4-state Potts model on the breathing pyrochlore lattice, with J₁, J₂, J₃ and J₄

The infinite breathing pyrochlore lattice has sites (0,0,0), (2,2,0), (2,0,2), (0,2,2), repeated with periods (5,5,0), (5,0,5) and (0,5,5), with metric R² = x² + y² + z². Each site has one of 4 colours s, and H = Σ J δ(sᵢ, sⱼ), counting each pair once, with couplings labelled by symmetry class.

class | R² | example | pairs per site
1 | 8 | (0,0,0) to (2,2,0) | 3/2
2 | 18 | (−3,−3,0) to (0,0,0) | 3/2
3 | 38 | (0,0,0) to (5,−3,2) | 6
4 | 50 | (0,0,0) to (−5,5,0) | 3

Bound the ground-state energy per site, E₀, for (J₁, J₂, J₃, J₄) = (20, 11, 6, 4), (5, 3, 2, 1), (10, 2, −2, −1) and (4, 1, 2, 1).

With spatial averages P = ⟨δ(sᵢ, sⱼ)⟩, the energy per site is E = (3/2)J₁P₁ + (3/2)J₂P₂ + 6J₃P₃ + 3J₄P₄. An inequality that holds in every state of a small cluster can be averaged over all the cluster's symmetry images. That makes it a linear constraint on these moments in any configuration, periodic or not. Below, a, b, c, … are the values on a cluster's sites, in order, and brackets give the classes of their pairs. Each step adds a constraint that the last optimum violates, and minimizes E again. The steps were picked from a wider search, with the final certificate known.

For (20, 11, 6, 4), E = 30P₁ + (33/2)P₂ + 36P₃ + 12P₄. Term by term, E ≥ 0 at the moments (P₁, P₂, P₃, P₄) = (0, 0, 0, 0).
On the 5-site cluster a (0,−3,−3), b (0,0,0), c (2,2,0), d (5,−3,2), e (2,0,2) [bc, be, ce in class 1; ab, de in 2; ac, ae, bd, cd in 3; ad in 4], unit weights give ⟨Σ N²⟩ = 5 + 6P₁ + 4P₂ + 8P₃ + 2P₄ ≥ 4+1+1+1, or L₁ = −1 + 3P₁ + 2P₂ + 4P₃ + P₄ ≥ 0. Here N is the total weight of the sites of one colour, and 4 integers with a given sum have the least Σ N² when as equal as possible. It was −1 at the last optimum; now linear programming gives E ≥ 33/4 at (0, 1/2, 0, 0).
On the 5-site cluster a (0,0,0), b (−5,5,0), c (0,2,2), d (−3,5,2), e (−5,0,5) [ac, bd in 1; cd in 2; ad, bc, ce, de in 3; ab, ae, be in 4], unit weights give ⟨Σ N²⟩ = 5 + 4P₁ + 2P₂ + 8P₃ + 6P₄ ≥ 4+1+1+1, or L₂ = −1 + 2P₁ + P₂ + 4P₃ + 3P₄ ≥ 0. It was −1/2; now E ≥ 9 at (0, 0, 1/4, 0).
On a (0,−3,−3), b (5,2,−3), c (0,0,0), d (2,2,0), e (5,−3,2), f (2,0,2) [cd, cf, df in 1; ac, bd, ef in 2; ad, af, bc, bf, ce, de in 3; ab, ae, be in 4], unit weights give ⟨Σ N²⟩ = 6 + 6P₁ + 6P₂ + 12P₃ + 6P₄ ≥ 4+4+1+1, or L₃ = −2 + 3P₁ + 3P₂ + 6P₃ + 3P₄ ≥ 0. It was −1/2; now E ≥ 19/2 at (0, 1/3, 0, 1/3).
On a (5,0,−5), b (7,0,−3), c (5,2,−3), d (5,−5,0), e (7,−3,0), f (0,0,0), g (2,2,0), k (5,−3,2), l (2,0,2), with [ab] for δ(a, b), add these lines, whose means follow the arrows:
  3([bc] + [ek] + [gl]) + 2([ab] + [ac] + [de] + [dk] + [fg] + [fl]) → 21P₁
  3([be] + [cg] + [kl]) → 9P₂
  3([bg] + [bk] + [ce] + [cl] + [el] + [gk]) + [ae] + [ag] + [bd] + [cf] + [dl] + [fk] → 24P₃
  3([bl] + [ck] + [eg]) − ([ad] + [af] + [df]) → 6P₄
Over 4⁹ states the least sum is 6, so L₄ = −2 + 7P₁ + 3P₂ + 8P₃ + 2P₄ ≥ 0. It was −1/3; now E ≥ 10 at (0, 0, 1/6, 1/3).
The certificate is E − 10 = 3L₁ + 2L₃ + (3/2)L₄ + (9/2)P₁, in which no term is negative. From above, a search of periodic cells suggests colour 1 at (0,−3,−3), (2,5,−3), (−8,0,2), (0,2,2); colour 2 at (0,0,0), (−8,2,0), (5,5,0), (−3,7,0); colour 3 at (−3,−3,0), (2,2,0), (0,10,0), (0,5,5); otherwise colour 4, with periods (5,0,5), (5,10,−5), (−5,10,5) (16-site cell). Per cell 0 of 24, 0 of 24, 16 of 96 and 16 of 48 pairs are alike, which matches the optimum, so E₀ = 10.
Relative to the ordering energy (a uniformly random configuration’s energy minus this one’s), 189/8 − 10 = 109/8, the gap went 73%, 13%, 7.3%, 3.7%, 0, and dropping one constraint reopens it to 7.3% (L₃) or 3.7% (L₄). Dropping just L₁ costs nothing. The simpler choice of colour 1 where 2x + y ≡ 4 mod 5; colour 2 for 2; colour 3 for 1; otherwise colour 4 (4-site cell) has moments (0, 0, 0, 1), so the certificate's nonzero term is L₃ = 1, and it lies 2·1 = 2 above the lower bound.

For (5, 3, 2, 1), E = (15/2)P₁ + (9/2)P₂ + 12P₃ + 3P₄. With L₁ to L₄, E ≥ 8/3 at (1/9, 1/9, 0, 4/9).
On a (2,−5,−3), b (0,−3,−3), c (7,0,−3), d (5,2,−3), e (5,−5,0), f (7,−3,0), g (0,0,0), k (2,2,0), l (5,−3,2), m (2,0,2), add:
  [ab] + [cd] + [ef] + [el] + [fl] + [gk] + [gm] + [km] → 8P₁
  2[lm] + [ae] + [bg] + [cf] + [dk] → 6P₂
  [af] + [ag] + [al] + [be] + [bk] + [bm] + [ce] + [ck] + [cl] + [df] + [dg] + [dm] + [em] + [fm] + [gl] + [kl] → 16P₃
  [am] + [bl] + [cm] + [dl] → 4P₄
Over 4¹⁰ states the least sum is 4, so L₅ = −2 + 4P₁ + 3P₂ + 8P₃ + 2P₄ ≥ 0. It was −1/3; now E ≥ 3 at (0, 0, 0, 1).
The certificate is E − 3 = (3/2)L₅ + (3/2)P₁. Take colour 1 where 2x + y ≡ 4 mod 5; colour 2 for 2; colour 3 for 1; otherwise colour 4 (4-site cell). Per cell 0 of 6, 0 of 6, 0 of 24 and 12 of 12 pairs are alike, which matches the optimum, so E₀ = 3.
Relative to the ordering energy, 27/4 − 3 = 15/4, the gap went 8.9%, 0, and dropping one constraint reopens it to 8.9% (L₅). For general couplings the multipliers are 3J₄/2 on L₅, (3J₁ − 12J₄)/2 on P₁, (3J₂ − 9J₄)/2 on P₂ and 6J₃ − 12J₄ on P₃. Varying J₄ alone, the proof holds for 0 ≤ J₄ ≤ 1. Above 1 the structure is beaten by colour 1 at (0,−3,−3), (2,5,−3), (−8,0,2), (0,2,2); colour 2 at (0,0,0), (−8,2,0), (5,5,0), (−3,7,0); colour 3 at (−3,−3,0), (2,2,0), (0,10,0), (0,5,5); otherwise colour 4, with periods (5,0,5), (5,10,−5), (−5,10,5) (16-site cell), with moments (0, 0, 1/6, 1/3).

For (10, 2, −2, −1), E = 15P₁ + 3P₂ − 12P₃ − 3P₄. With L₁ to L₅, E ≥ −15 at (0, 0, 1, 1).
On (0,0,0), (2,2,0), (5,−3,2) [ab in 1; ac, bc in 3], weights 1, 1, −1 give ⟨Σ N²⟩ = 3 + 2P₁ − 4P₃ ≥ 1, or L₆ = 1 + P₁ − 2P₃ ≥ 0. It was −1; now E ≥ −9 at (0, 0, 1/2, 1).
On (5,−5,0), (0,0,0), (2,0,2) [bc in 1; ac in 3; ab in 4], weights −1, 1, 1 give ⟨Σ N²⟩ = 3 + 2P₁ − 2P₃ − 2P₄ ≥ 1, or L₇ = 1 + P₁ − P₃ − P₄ ≥ 0. It was −1/2; now E ≥ −15/2 at (0, 0, 1/2, 1/2).
On a (0,−3,−3), b (7,0,−3), c (7,−3,0), d (0,0,0), e (2,2,0), f (2,0,2) [de, df, ef in 1; ad, bc in 2; ae, af, be, cf in 3; bf, ce in 4; ab, ac, bd, cd in a further class 5, with R² = 58], weights −1, −1, −1, 1, 2, 2 give ⟨Σ N²⟩ = 12 + 16P₁ − 16P₃ − 8P₄ ≥ 1+1, or L₈ = 5 + 8P₁ − 8P₃ − 4P₄ ≥ 0. It was −1; now E ≥ −27/4 at (0, 0, 1/2, 1/4).
On a (7,0,−3), b (0,0,0), c (2,2,0), d (5,5,0) [bc in 1; cd in 2; ac, ad in 3; bd in a further class 4′, with R² = 50; ab in 5], weights −1, 1, 1, 1 give ⟨Σ N²⟩ = 4 + 2P₁ + 2P₂ − 4P₃ + 2P₄′ − 2P₅ ≥ 1+1, or 1 + P₁ + P₂ − 2P₃ + P₄′ − P₅ ≥ 0. On a (5,2,−3), b (0,0,0), c (5,5,0), d (2,0,2), e (0,2,2) [bd, be, de in 1; ac in 2; ab, ad, cd, ce in 3; ae, bc in 4′], weights −1, 1, −1, 1, 1 give ⟨Σ N²⟩ = 5 + 6P₁ + 2P₂ − 8P₃ − 4P₄′ ≥ 1, or 2 + 3P₁ + P₂ − 4P₃ − 2P₄′ ≥ 0. On a (0,−3,−3), b (7,0,−3), c (7,−3,0), d (2,2,0), e (2,0,2) [de in 1; bc in 2; ad, ae, bd, ce in 3; be, cd in 4; ab, ac in 5], weights 1, 1, 1, −1, −1 give ⟨Σ N²⟩ = 5 + 2P₁ + 2P₂ − 8P₃ − 4P₄ + 4P₅ ≥ 1, or 2 + P₁ + P₂ − 4P₃ − 2P₄ + 2P₅ ≥ 0. Adding these three with weights 2, 1 and 1 cancels P₄′ and P₅ and leaves 6 + 6P₁ + 4P₂ − 12P₃ − 2P₄ ≥ 0, or L₉ = 3 + 3P₁ + 2P₂ − 6P₃ − P₄ ≥ 0. It was −1/4; now E ≥ −51/8 at (0, 0, 7/16, 3/8).
On the tetrahedron a (2,−3,−5), b (−3,0,−3), c (−5,−5,0), d (0,2,2) [ab, bc, bd in 3; ac, ad, cd in a further class 7, with R² = 78], weights 1, −1, 1, 1 give ⟨Σ N²⟩ = 4 − 6P₃ + 6P₇ ≥ 1+1, or 1 − 3P₃ + 3P₇ ≥ 0. On a (0,−3,−3), b (7,0,−3), c (7,−3,0), d (2,2,0), e (2,0,2) [de in 1; bc in 2; ad, ae, bd, ce in 3; be, cd in 4; ab, ac in 5], weights 1, 1, 1, −1, −1 give ⟨Σ N²⟩ = 5 + 2P₁ + 2P₂ − 8P₃ − 4P₄ + 4P₅ ≥ 1, or 2 + P₁ + P₂ − 4P₃ − 2P₄ + 2P₅ ≥ 0. On a (7,−3,0), b (0,0,0), c (2,2,0), d (2,0,2), e (0,2,2) [bc, bd, be, cd, ce, de in 1; ad in 3; ac in 4; ab in 5; ae in 7], weights −1, 1, 1, 1, 1 give ⟨Σ N²⟩ = 5 + 12P₁ − 2P₃ − 2P₄ − 2P₅ − 2P₇ ≥ 1+1+1, or 1 + 6P₁ − P₃ − P₄ − P₅ − P₇ ≥ 0. Adding these three with weights 2, 3 and 6 cancels P₅ and P₇ and leaves L₁₀ = 14 + 39P₁ + 3P₂ − 24P₃ − 12P₄ ≥ 0. It was −1; now E ≥ −44/7 at (0, 2/21, 1/2, 4/21).
On a (7,0,−3), b (0,0,0), c (2,2,0), d (5,5,0) [bc in 1; cd in 2; ac, ad in 3; bd in 4′; ab in 5], weights −1, 1, 1, 1 give ⟨Σ N²⟩ = 4 + 2P₁ + 2P₂ − 4P₃ + 2P₄′ − 2P₅ ≥ 1+1, or 1 + P₁ + P₂ − 2P₃ + P₄′ − P₅ ≥ 0. On a (−3,−3,0), b (0,0,0), c (2,2,0), d (2,0,2), e (0,2,2) [bc, bd, be, cd, ce, de in 1; ab in 2; ad, ae in 3; ac in 4′], weights −1, 1, 1, 1, 1 give ⟨Σ N²⟩ = 5 + 12P₁ − 2P₂ − 4P₃ − 2P₄′ ≥ 1+1+1, or 1 + 6P₁ − P₂ − 2P₃ − P₄′ ≥ 0. On a (0,−3,−3), b (7,0,−3), c (7,−3,0), d (2,2,0), e (2,0,2) [de in 1; bc in 2; ad, ae, bd, ce in 3; be, cd in 4; ab, ac in 5], weights 1, 1, 1, −1, −1 give ⟨Σ N²⟩ = 5 + 2P₁ + 2P₂ − 8P₃ − 4P₄ + 4P₅ ≥ 1, or 2 + P₁ + P₂ − 4P₃ − 2P₄ + 2P₅ ≥ 0. Adding these three with weights 2, 2 and 1 cancels P₄′ and P₅ and leaves L₁₁ = 6 + 15P₁ + P₂ − 12P₃ − 2P₄ ≥ 0. It was −2/7; now E ≥ −25/4 at (0, 0, 11/24, 1/4).
The certificate is E + 25/4 = (5/4)L₉ + (1/8)L₁₀ + (1/8)L₁₁ + (9/2)P₁. Take colour 1 at (2,5,−3), (0,0,0), (5,−3,2), (−3,2,5); colour 2 at (0,−3,−3), (2,2,0), (−3,5,2), (5,0,5); colour 3 at (−3,0,−3), (5,5,0), (0,2,2), (2,−3,5); otherwise colour 4, with periods (10,0,0), (0,10,0), (0,0,10) (16-site cell). Per cell 0 of 24, 0 of 24, 48 of 96 and 0 of 48 pairs are alike, and the moments are (0, 0, 1/2, 0), so −25/4 ≤ E₀ ≤ −6. The gap, (1/8)·2 = 1/4, comes from L₁₀ = 2. The search did not close it.
Relative to the ordering energy, 3/4 + 6 = 27/4, the gap went 133%, 44%, 22%, 11%, 5.6%, 4.2%, 3.7%, and dropping one constraint widens it to 4.8% (L₉), 5.6% (L₁₀) or 4.2% (L₁₁). The simpler choice of colour 1 where 2x + z ≡ 1, 6, 11 mod 15; colour 2 for 0, 7, 14; colour 3 for 4, 5, 12; otherwise colour 4 (12-site cell) has moments (0, 0, 1/3, 5/12), so the certificate's nonzero terms are L₉ = 7/12, L₁₀ = 1 and L₁₁ = 7/6, and it lies (5/4)·(7/12) + (1/8)·1 + (1/8)·(7/6) = 1 above the lower bound.

For (4, 1, 2, 1), E = 6P₁ + (3/2)P₂ + 12P₃ + 3P₄. With L₁ to L₁₁, E ≥ 9/7 at (0, 4/7, 0, 1/7).
On a (−3,−3,0), b (0,0,0), c (2,2,0), d (5,−3,2) [bc in 1; ab in 2; bd, cd in 3; ac in 4′; ad in a further class 6, with R² = 68], weights −1, 1, 1, 1 give ⟨Σ N²⟩ = 4 + 2P₁ − 2P₂ + 4P₃ − 2P₄′ − 2P₆ ≥ 1+1, or 1 + P₁ − P₂ + 2P₃ − P₄′ − P₆ ≥ 0. On a (0,0,0), b (2,2,0), c (5,5,0), d (2,0,2), e (0,2,2), f (5,0,5) [ab, ad, ae, bd, be, de in 1; bc, df in 2; bf, cd, ce, ef in 3; cf in 4; ac, af in 4′], unit weights give ⟨Σ N²⟩ = 6 + 12P₁ + 4P₂ + 8P₃ + 2P₄ + 4P₄′ ≥ 4+4+1+1, or −2 + 6P₁ + 2P₂ + 4P₃ + P₄ + 2P₄′ ≥ 0. On a (−3,0,−3), b (0,0,0), c (−5,5,0), d (−5,−3,2), e (0,2,2), f (−3,2,5) [be in 1; ab, ef in 2; ac, ad, ae, bd, bf, ce, cf, df in 3; bc, de in 4; af, cd in 6], unit weights give ⟨Σ N²⟩ = 6 + 2P₁ + 4P₂ + 16P₃ + 4P₄ + 4P₆ ≥ 4+4+1+1, or −2 + P₁ + 2P₂ + 8P₃ + 2P₄ + 2P₆ ≥ 0. Adding these three with weights 2, 1 and 1 cancels P₄′ and P₆ and leaves L₁₂ = −2 + 9P₁ + 2P₂ + 16P₃ + 3P₄ ≥ 0. It was −3/7; now E ≥ 3/2 at (0, 1, 0, 0).
The certificate is E − 3/2 = (1/2)L₂ + (1/2)L₁₂ + (1/2)P₁ + 2P₃. Take colour 1 at (0,−3,−3), (−3,0,−3), (−3,−3,0), (0,0,0); colour 2 at (0,2,2), (−3,5,2), (−3,2,5), (0,5,5); colour 3 at (5,−3,2), (2,0,2), (2,−3,5), (5,0,5); otherwise colour 4, with periods (10,0,0), (0,10,0), (0,0,10) (16-site cell). Per cell 0 of 24, 24 of 24, 0 of 96 and 0 of 48 pairs are alike, which matches the optimum, so E₀ = 3/2.
Relative to the ordering energy, 45/8 − 3/2 = 33/8, the gap went 5.2%, 0, and dropping one constraint reopens it to 1.7% (L₂) or 5.2% (L₁₂). As P₂ = 1 − L₂ + L₁₂ − 7P₁ − 12P₃, and P₂ ≤ 1 always, any configuration within ε of E₀ has 1 − 14ε ≤ P₂ ≤ 1.

The searches whose results were kept took 2 s.